A one-dimensional cluster A₃BC with contact forces

The real line holds three bosons A of mass 3, one particle B of mass 2 and one particle C of mass 1. H = Σpᵢ²/2mᵢ + Σgᵢⱼδ(xᵢ − xⱼ) over ten pairs (ħ = 1), where g(AA) = −2, g(AB) = −1, g(AC) = −2 and g(BC) = −3. Is A₃BC stable, and where is the bottom E of its spectrum?

Decimal bounds, including those on the margin of stability, are rounded outwards (lower ones down, upper ones up). Percentages come from the printed bounds.

A pair of reduced mass μ has the cusp exp(−κ|x|), with κ = −μg: κ(AA) = 2 × 3/2 = 3, κ(AB) = 1 × 6/5 = 6/5, κ(AC) = 2 × 3/4 = 3/2 and κ(BC) = 3 × 2/3 = 2. So A₂ is bound at −½ × 3 × 2 = −3, AB is bound at −½ × 6/5 × 1 = −3/5, AC is bound at −½ × 3/2 × 2 = −3/2 and BC is bound at −½ × 2 × 3 = −3.

Hall–Post: the internal kinetic energy is the sum of the pairs' relative ones with weights (mᵢ + mⱼ)/12, and each weight divides that pair's energy. That gives E ≥ −3 × 3/(1/2) − 3 × (3/5)/(5/12) − 3 × (3/2)/(1/3) − 3/(1/4) = −2391/50 = −47.8200.

Barta: E is at least the least Hψ/ψ of any positive ψ. The product ψ of the ten cusps cancels every δ, and decays in each gap at the rate a = Σκ of the pairs spanning it. With vᵢ = −∂ᵢ ln ψ/mᵢ, the ten orderings up to reflection have
ordering | a | v | Hψ/ψ = −Σ½mv² | probability
AAABC | 87/10, 57/5, 81/10, 13/2 | −29/10, −9/10, 11/10, 4/5, 13/2 | −3741/100 | 0.1341
AAACB | 87/10, 57/5, 81/10, 28/5 | −29/10, −9/10, 11/10, 5/2, 14/5 | −2661/100 | 0.1557
AABAC | 87/10, 57/5, 61/5, 13/2 | −29/10, −9/10, −2/5, 19/10, 13/2 | −4053/100 | 0.0890
AABCA | 87/10, 57/5, 61/5, 87/10 | −29/10, −9/10, −2/5, 7/2, 29/10 | −3273/100 | 0.0665
AACAB | 87/10, 57/5, 119/10, 28/5 | −29/10, −9/10, −1/2, 21/10, 14/5 | −2841/100 | 0.1060
AACBA | 87/10, 57/5, 119/10, 87/10 | −29/10, −9/10, −1/2, 8/5, 29/10 | −2913/100 | 0.0682
ABAAC | 87/10, 119/10, 61/5, 13/2 | −29/10, −8/5, −1/10, 19/10, 13/2 | −4173/100 | 0.0853
ABACA | 87/10, 119/10, 61/5, 87/10 | −29/10, −8/5, −1/10, 7/2, 29/10 | −3393/100 | 0.0637
ACAAB | 87/10, 61/5, 119/10, 28/5 | −29/10, −7/2, 1/10, 21/10, 14/5 | −3321/100 | 0.0990
BAAAC | 28/5, 119/10, 61/5, 13/2 | −14/5, −21/10, −1/10, 19/10, 13/2 | −4101/100 | 0.1325
The least value, in ABAAC, proves E ≥ −4173/100 = −41.7300. The probabilities go as 1/Πa, and averaging with their unrounded values gives E ≤ −34.3850.

The v need not be a gradient. Squaring ∂ᵢ + mᵢvᵢ proves E ≥ −max Σ½mv² whenever the separation speeds of two neighbours, before and after their exchange, add up to at least −2g: 4 for AA, 2 for AB, 4 for AC and 6 for BC. The optimum rounds to this, with v reversed and negated in mirror images.
ordering | v | Σ½mv²
AAABC | −2.92, −0.92, 1.08, 1.13, 5.96 | 34.8465
AAACB | −3.12, −1.12, 0.88, 2.56, 3.73 | 34.8345
AABAC | −2.83, −0.83, −0.13, 1.82, 5.8 | 34.8522
AABCA | −2.96, −0.96, −0.46, 3.16, 3.18 | 34.8978
AACAB | −3.17, −1.17, −0.09, 2.23, 3.2 | 34.8301
AACBA | −3.14, −1.14, −0.35, 2.03, 3.06 | 34.96635
ABAAC | −2.73, −1.42, −0.12, 1.88, 5.72 | 34.87815
ABACA | −2.85, −1.7, −0.2, 3.01, 3.17 | 34.73715
ACAAB | −3.23, −2.82, 0.1, 2.1, 2.95 | 34.95805
BAAAC | −2.71, −2.02, −0.02, 1.98, 5.57 | 34.85835
In BAAAC, for instance, BA has 0.69 + 1.31 = 2 with ABAAC, AA has 2 × 2 = 4 and AC has 3.59 + 0.41 = 4 with BAACA. Hence E ≥ −34.96635.

For an upper bound, let the rate in a gap depend freely on the two groups that it separates: a = 9 for A–A₂BC, 6.1 for B–A₃C, 5.9 for C–A₃B, 11.8 for A₂–ABC, 12.1 for AB–A₂C, 12 for AC–A₂B and 8.6 for BC–A₃.
ordering | probability, rounded to sum to 1 | v | Σ½mv² | contacts Σga
AAABC | 0.1394 | −3, −14/15, 16/15, 1.35, 5.9 | 35.74 | −18 − 23.6 − 8.6 − 17.7 = −67.9
AAACB | 0.1349 | −3, −14/15, 16/15, 2.5, 3.05 | 28.94 | −18 − 23.6 − 17.2 − 18.3 = −77.1
AABAC | 0.0999 | −3, −14/15, −0.1, 61/30, 5.9 | 38.42 | −18 − 11.8 − 12 − 11.8 = −53.6
AABCA | 0.0655 | −3, −14/15, −0.1, 3, 3 | 32.82 | −18 − 11.8 − 36 − 18 = −83.8
AACAB | 0.0959 | −3, −14/15, −0.3, 2, 3.05 | 30.15 | −18 − 23.6 − 24.2 − 6.1 = −71.9
AACBA | 0.0650 | −3, −14/15, −0.3, 1.55, 3 | 30.75 | −18 − 23.6 − 36.3 − 9 = −86.9
ABAAC | 0.0974 | −3, −1.55, 1/30, 61/30, 5.9 | 39.51 | −9 − 12.1 − 24 − 11.8 = −56.9
ABACA | 0.0639 | −3, −1.55, 1/30, 3, 3 | 33.90 | −9 − 12.1 − 24 − 18 = −63.1
ACAAB | 0.0943 | −3, −3, −1/30, 2, 3.05 | 33.30 | −18 − 24 − 24.2 − 6.1 = −72.3
BAAAC | 0.1438 | −3.05, −2, 1/30, 61/30, 5.9 | 38.91 | −6.1 − 24.2 − 24 − 11.8 = −66.1
The unrounded entries give E ≤ −34.6316, and sums of 3, 8 and 24 such functions, with identical particles told apart and then symmetrized, give −34.6582, −34.7018 and −34.7130 (2.6 s).

Against E ≤ −34.7130, relative gaps are 38% for Hall–Post, 20% for Barta and 0.43% for the unrounded v, whose bound is −34.8635 (30 ms). Uncertified, the optimum's multipliers (and the trial state) give probability 0.160 (0.151) to BAAAC, 0.144 (0.138) to AAABC and 0.115 (0.127) to AAACB, the trial state's three likeliest orderings, while ⟨δ⟩ is 4.78 (4.80) for AA, 3.39 (3.45) for AB, 3.47 (3.41) for AC and 3.35 (3.28) for BC.

The same bound on the fragments gives thresholds of at least −22.1662 for B + A₃C, at least −16.6290 for C + A₃B, at least −16.3539 for A + A₂BC, −15 for BC + A₃, at least −9.7101 for A₂ + ABC, at least −8.4910 for AB + A₂C and at least −6.6436 for AC + A₂B. So A₃BC is stable, by at least 12.5468, or about 36% of |E|.